From DQG towards DQG+T1+T2, one inequality at a time: chlorine nitrate (NClO₃), (6e, 6o)

The model geometry is planar Cs, with these bond lengths in Å: Cl–O1 1.69; N–O1 1.44; N–O2 1.17; N–O3 1.17. Angles: O2–N–O1 110°, O3–N–O1 116°, Cl–O1–N 116°. Dihedral: O2–N–O1–Cl 180°. H is the Coulomb Hamiltonian of 6 electrons in the 6 natural orbitals of a ¹A′ CASSCF/def2-SVP solution, with 21 inner orbitals (17 a′, 4 a″) kept full. This finite model is defined by its integrals in double precision, and its lower bounds say nothing about the continuum.

Orbitals (Cs labels; main atomic weights):
1 (a′): σ(N–O3); O3 2p 50%, N 2s 21%
2 (a′): σ(N–O2); O2 2p 52%, N 2p 32%
3 (a″): mixed π; O2 2p 69%, N 2p 17%
4 (a″): π*(N–O2, N–O3); N 2p 43%, O2 2p 29%
5 (a′): σ*(N–O2); O2 2p 31%, N 2s 30%, N 2p 16%
6 (a′): σ*(N–O3); N 2p 34%, O3 2p 31%, non-valence 10%

The determinant Φ with occupations |222000⟩ lies at −737.8967 hartree. E is H's lowest singlet eigenvalue, in millihartree (mEh) from there, and −E will be called the correlation energy. Starting from the DQG lower bound, how much does each short violated inequality of type T1 or T2 buy?

Energy bounds are rounded outwards (lower ones down, upper ones up). The gaps and percentages that follow come from the printed numbers.

⟨H⟩ is linear in the one- and two-electron density matrices (the moments), so its minimum under conditions that every state obeys is a lower bound, here certified in interval arithmetic. The minimizing moments are called the optimum. With annihilators a, occupations n = a†a and their total N, ⟨B†B⟩ ≥ 0 for any linear combination B of monomials aa (D), a†a† (Q) or a†a (G). For aaa (T1) or a†aa (T2), the three-electron terms cancel in ⟨B†B + BB†⟩ ≥ 0. The moments are spin-invariant, and obey the sum rules ⟨X(N − 6)⟩ = ⟨XS_z⟩ = 0 for X = 1 or a†a.

Full CI (95 ¹A′ functions) gives a state Ψ with the leading weights |222000⟩ 0.951, |220200⟩ 0.025, |211110⟩ 0.011, |202020⟩ 0.0035, |022002⟩ 0.0030, |022011⟩ 0.0013 and occupations 1.988, 1.977, 1.937, 0.063, 0.024, 0.012. Ψ proves E ≤ −96.764 and is numerically exact, so a lower bound's gap to that is its own slack. DQG gives E ≥ −101.41, a gap of 4.8% of the correlation energy, and DQG+T1+T2 gives E ≥ −97.014 (0.26%, in 0.7 s). Each step below finds a few monomials that expose a violation in the last optimum, imposes the condition on all their combinations (a small block of its matrix), and minimizes again. Progress is given as a share of the way from DQG to DQG+T1+T2. Moments are uncertified, and those of the DQG optimum include the occupations 1.986, 1.975, 1.931, 0.069, 0.025, 0.013.

Step 1. The optimum violates T2 on orbitals 3 [mixed π], 4 [π*(N–O2, N–O3)], 5 [σ*(N–O2)] and 6 [σ*(N–O3)]. Take B₁ = a†₅↓a₄↑a₃↑ and B₂ = a†₆↓a₄↑a₃↑ (braces are anticommutators).
rounded mean of | Ψ | DQG
{B₁†, B₁} = n₃↑n₄↑(1−n₅↓) + (1−n₃↑)(1−n₄↑)n₅↓ = n₅↓ + n₃↑n₄↑ − n₃↑n₅↓ − n₄↑n₅↓ | 0.0005 | 0.0000
{B₂†, B₂} = n₃↑n₄↑(1−n₆↓) + (1−n₃↑)(1−n₄↑)n₆↓ | 0.0006 | −0.0002
{B₁†, B₂} = −[n₃↑n₄↑ − (1−n₃↑)(1−n₄↑)]a†₆↓a₅↓ = (1 − n₃↑ − n₄↑)a†₆↓a₅↓ | 0.0000 | −0.0009
The last column's −0.0002 for B₂ is already impossible, and the cross term makes it worse. For B = B₁ + B₂, ⟨B†B + BB†⟩ = 0.0000 − 0.0002 − 2×0.0009 = −0.0020, against 0.0011 in Ψ. Then E ≥ −101.36, up by 0.05, and 1.1% of the way.

Step 2. The optimum violates T2 on orbitals 2 [σ(N–O2)], 3 [mixed π], 4 [π*(N–O2, N–O3)] and 5 [σ*(N–O2)]. Take B₁ = a†₃↓a₄↑a₂↑ and B₂ = a†₄↓a₅↑a₄↑.
rounded mean of | Ψ | after step 1
{B₁†, B₁} = n₂↑(1−n₃↓)n₄↑ + (1−n₂↑)n₃↓(1−n₄↑) = n₃↓ − n₂↑n₃↓ + n₂↑n₄↑ − n₃↓n₄↑ | 0.0304 | 0.0325
{B₂†, B₂} = n₄↑(1−n₄↓)n₅↑ + (1−n₄↑)n₄↓(1−n₅↑) | 0.0038 | 0.0023
{B₁†, B₂} = −[n₄↑ + (1−n₄↑)]a†₂↑a†₄↓a₅↑a₃↓ = −a†₂↑a†₄↓a₅↑a₃↓ | −0.0092 | −0.0104
In the last column the cross term's size exceeds the Cauchy–Schwarz limit √(0.0325×0.0023) = 0.0086. For B = B₁ + 3B₂, ⟨B†B + BB†⟩ = 0.0325 + 9×0.0023 − 6×0.0104 = −0.0092, against 0.0094 in Ψ. Then E ≥ −101.27, up by 0.09, and 3.2% of the way.

Step 3. The optimum violates T1 on orbitals 1 [σ(N–O3)], 2 [σ(N–O2)], 3 [mixed π], 4 [π*(N–O2, N–O3)], 5 [σ*(N–O2)] and 6 [σ*(N–O3)]. Take B₁ = a₆↑a₅↑a₃↓, B₂ = a₆↑a₄↓a₂↑ and B₃ = a₆↑a₄↓a₁↑.
rounded mean of | Ψ | after step 2
{B₁†, B₁} = n₃↓n₅↑n₆↑ + (1−n₃↓)(1−n₅↑)(1−n₆↑) = 1 − n₃↓ − n₅↑ − n₆↑ + n₃↓n₅↑ + n₃↓n₆↑ + n₅↑n₆↑ | 0.0272 | 0.0283
{B₂†, B₂} = n₂↑n₄↓n₆↑ + (1−n₂↑)(1−n₄↓)(1−n₆↑) | 0.0061 | 0.0061
{B₃†, B₃} = n₁↑n₄↓n₆↑ + (1−n₁↑)(1−n₄↓)(1−n₆↑) | 0.0015 | 0.0004
{B₁†, B₂} = [n₆↑ + (1−n₆↑)]a†₃↓a†₅↑a₄↓a₂↑ = a†₃↓a†₅↑a₄↓a₂↑ | 0.0092 | 0.0104
{B₁†, B₃} = [n₆↑ + (1−n₆↑)]a†₃↓a†₅↑a₄↓a₁↑ = a†₃↓a†₅↑a₄↓a₁↑ | 0.0005 | −0.0008
{B₂†, B₃} = [n₄↓n₆↑ − (1−n₄↓)(1−n₆↑)]a†₂↑a₁↑ = −(1 − n₄↓ − n₆↑)a†₂↑a₁↑ | 0.0014 | 0.0023
For B = B₁ − 2B₂ + 3B₃, the last column gives ⟨B†B + BB†⟩ = 0.0283 + 4×0.0061 + 9×0.0004 − 4×0.0104 − 6×0.0008 − 12×0.0023 = −0.0177, against 0.0145 in Ψ. Then E ≥ −101.14, up by 0.13, and 6.1% of the way.

Step 4. The optimum violates T1 on orbitals 1 [σ(N–O3)], 2 [σ(N–O2)], 3 [mixed π] and 4 [π*(N–O2, N–O3)]. Take B₁ = a₄↑a₃↑a₂↑ and B₂ = a₄↑a₃↑a₁↑.
rounded mean of | Ψ | after step 3
{B₁†, B₁} = n₂↑n₃↑n₄↑ + (1−n₂↑)(1−n₃↑)(1−n₄↑) = 1 − n₂↑ − n₃↑ − n₄↑ + n₂↑n₃↑ + n₂↑n₄↑ + n₃↑n₄↑ | 0.0002 | 0.0004
{B₂†, B₂} = n₁↑n₃↑n₄↑ + (1−n₁↑)(1−n₃↑)(1−n₄↑) | 0.0004 | −0.0001
{B₁†, B₂} = [n₃↑n₄↑ − (1−n₃↑)(1−n₄↑)]a†₂↑a₁↑ = −(1 − n₃↑ − n₄↑)a†₂↑a₁↑ | −0.0002 | −0.0008
The last column's −0.0001 for B₂ is already impossible, and the cross term makes it worse. For B = B₁ + B₂, ⟨B†B + BB†⟩ = 0.0004 − 0.0001 − 2×0.0008 = −0.0013, against 0.0002 in Ψ. Then E ≥ −101.07, up by 0.07, and 7.7% of the way.

Step 5. The optimum violates T1 on orbitals 1 [σ(N–O3)], 2 [σ(N–O2)], 3 [mixed π], 4 [π*(N–O2, N–O3)] and 5 [σ*(N–O2)]. Take B₁ = a₄↓a₄↑a₂↑, B₂ = a₅↑a₄↑a₃↓ and B₃ = a₅↑a₂↑a₁↓.
rounded mean of | Ψ | after step 4
{B₁†, B₁} = n₂↑n₄↑n₄↓ + (1−n₂↑)(1−n₄↑)(1−n₄↓) = 1 − n₂↑ − n₄↑ − n₄↓ + n₂↑n₄↑ + n₂↑n₄↓ + n₄↑n₄↓ | 0.0304 | 0.0331
{B₂†, B₂} = n₃↓n₄↑n₅↑ + (1−n₃↓)(1−n₄↑)(1−n₅↑) | 0.0037 | 0.0027
{B₃†, B₃} = n₁↓n₂↑n₅↑ + (1−n₁↓)(1−n₂↑)(1−n₅↑) | 0.0016 | 0.0005
{B₁†, B₂} = [n₄↑ + (1−n₄↑)]a†₂↑a†₄↓a₅↑a₃↓ = a†₂↑a†₄↓a₅↑a₃↓ | 0.0092 | 0.0101
{B₁†, B₃} = −[n₂↑ + (1−n₂↑)]a†₄↑a†₄↓a₅↑a₁↓ = −a†₄↑a†₄↓a₅↑a₁↓ | 0.0000 | 0.0001
{B₂†, B₃} = [n₅↑ + (1−n₅↑)]a†₃↓a†₄↑a₂↑a₁↓ = a†₃↓a†₄↑a₂↑a₁↓ | 0.0000 | 0.0015
For B = B₁ − 3B₂ + 2B₃, the last column gives ⟨B†B + BB†⟩ = 0.0331 + 9×0.0027 + 4×0.0005 − 6×0.0101 + 4×0.0001 − 12×0.0015 = −0.0188, against 0.0149 in Ψ. Then E ≥ −100.98, up by 0.09, and 9.8% of the way.

Step 6. The optimum violates T1 on orbitals 1 [σ(N–O3)], 3 [mixed π] and 4 [π*(N–O2, N–O3)]. Take B₁ = a₄↑a₁↓a₁↑ and B₂ = a₄↑a₃↓a₃↑.
rounded mean of | Ψ | after step 5
{B₁†, B₁} = n₁↑n₁↓n₄↑ + (1−n₁↑)(1−n₁↓)(1−n₄↑) = 1 − n₁↑ − n₁↓ − n₄↑ + n₁↑n₁↓ + n₁↑n₄↑ + n₁↓n₄↑ | 0.0357 | 0.0344
{B₂†, B₂} = n₃↑n₃↓n₄↑ + (1−n₃↑)(1−n₃↓)(1−n₄↑) | 0.0005 | 0.0000
{B₁†, B₂} = [n₄↑ + (1−n₄↑)]a†₁↑a†₁↓a₃↓a₃↑ = a†₁↑a†₁↓a₃↓a₃↑ | 0.0016 | 0.0050
In the last column B₂ has a mean square of about zero, which by Cauchy–Schwarz leaves no room for such a cross term. For B = B₁ − 5B₂, ⟨B†B + BB†⟩ = 0.0344 + 25×0.0000 − 10×0.0050 = −0.0156, against 0.0322 in Ψ. Then E ≥ −100.95, up by 0.03, and 10% of the way.

Step 7. The optimum violates T2 on orbitals 2 [σ(N–O2)], 3 [mixed π], 5 [σ*(N–O2)] and 6 [σ*(N–O3)]. Take B₁ = a†₅↓a₆↑a₂↑, B₂ = a†₃↓a₃↑a₂↑ and B₃ = a†₅↓a₅↑a₂↑.
rounded mean of | Ψ | after step 6
{B₁†, B₁} = n₂↑(1−n₅↓)n₆↑ + (1−n₂↑)n₅↓(1−n₆↑) = n₅↓ − n₂↑n₅↓ + n₂↑n₆↑ − n₅↓n₆↑ | 0.0081 | 0.0072
{B₂†, B₂} = n₂↑n₃↑(1−n₃↓) + (1−n₂↑)(1−n₃↑)n₃↓ | 0.0038 | 0.0032
{B₃†, B₃} = n₂↑n₅↑(1−n₅↓) + (1−n₂↑)(1−n₅↑)n₅↓ | 0.0018 | 0.0009
{B₁†, B₂} = [n₂↑ + (1−n₂↑)]a†₃↓a†₆↑a₅↓a₃↑ = a†₃↓a†₆↑a₅↓a₃↑ | −0.0002 | −0.0007
{B₁†, B₃} = [n₂↑(1−n₅↓) − (1−n₂↑)n₅↓]a†₆↑a₅↑ = (n₂↑ − n₅↓)a†₆↑a₅↑ | 0.0027 | 0.0028
{B₂†, B₃} = [n₂↑ + (1−n₂↑)]a†₃↑a†₅↓a₅↑a₃↓ = a†₃↑a†₅↓a₅↑a₃↓ | 0.0014 | 0.0017
For B = B₁ + B₂ − 2B₃, the last column gives ⟨B†B + BB†⟩ = 0.0072 + 0.0032 + 4×0.0009 − 2×0.0007 − 4×0.0028 − 4×0.0017 = −0.0054, against 0.0023 in Ψ. Then E ≥ −100.80, up by 0.15, and 14% of the way.

Step 8. The optimum violates T2 on orbitals 1 [σ(N–O3)] and 2 [σ(N–O2)]. For B = a†₁↓a₂↑a₁↑, {B†, B} = n₁↑(1−n₁↓)n₂↑ + (1−n₁↑)n₁↓(1−n₂↑) = n₁↓ − n₁↑n₁↓ + n₁↑n₂↑ − n₁↓n₂↑ has the mean 0.0005 in Ψ, but −0.0006 in that optimum. Then E ≥ −100.78, up by 0.02, and 14% of the way.

Some later steps, taken in the same way:
step | type | the block's lowest eigenvalue | E ≥ | of the way | gap over −E
10 | T2 | −0.00033 | −100.70 | 16% | 4.1%
15 | T2 | −0.00042 | −100.56 | 19% | 3.9%
20 | T1 | −0.00021 | −100.40 | 23% | 3.8%
30 | T2 | −0.00035 | −100.07 | 30% | 3.4%
40 | T1 | −0.00028 | −99.89 | 35% | 3.2%

At step 10, withdrawing the block of step 1, 2, 3, 4, 5, 6, 7 or 8 would cost under 0.01, under 0.01, 0.09, 0.18, 0.01, 0.09, 0.19 or under 0.01 mEh. After step 40, the whole matrices still have an eigenvalue of −0.0016 in T1 and −0.0029 in T2.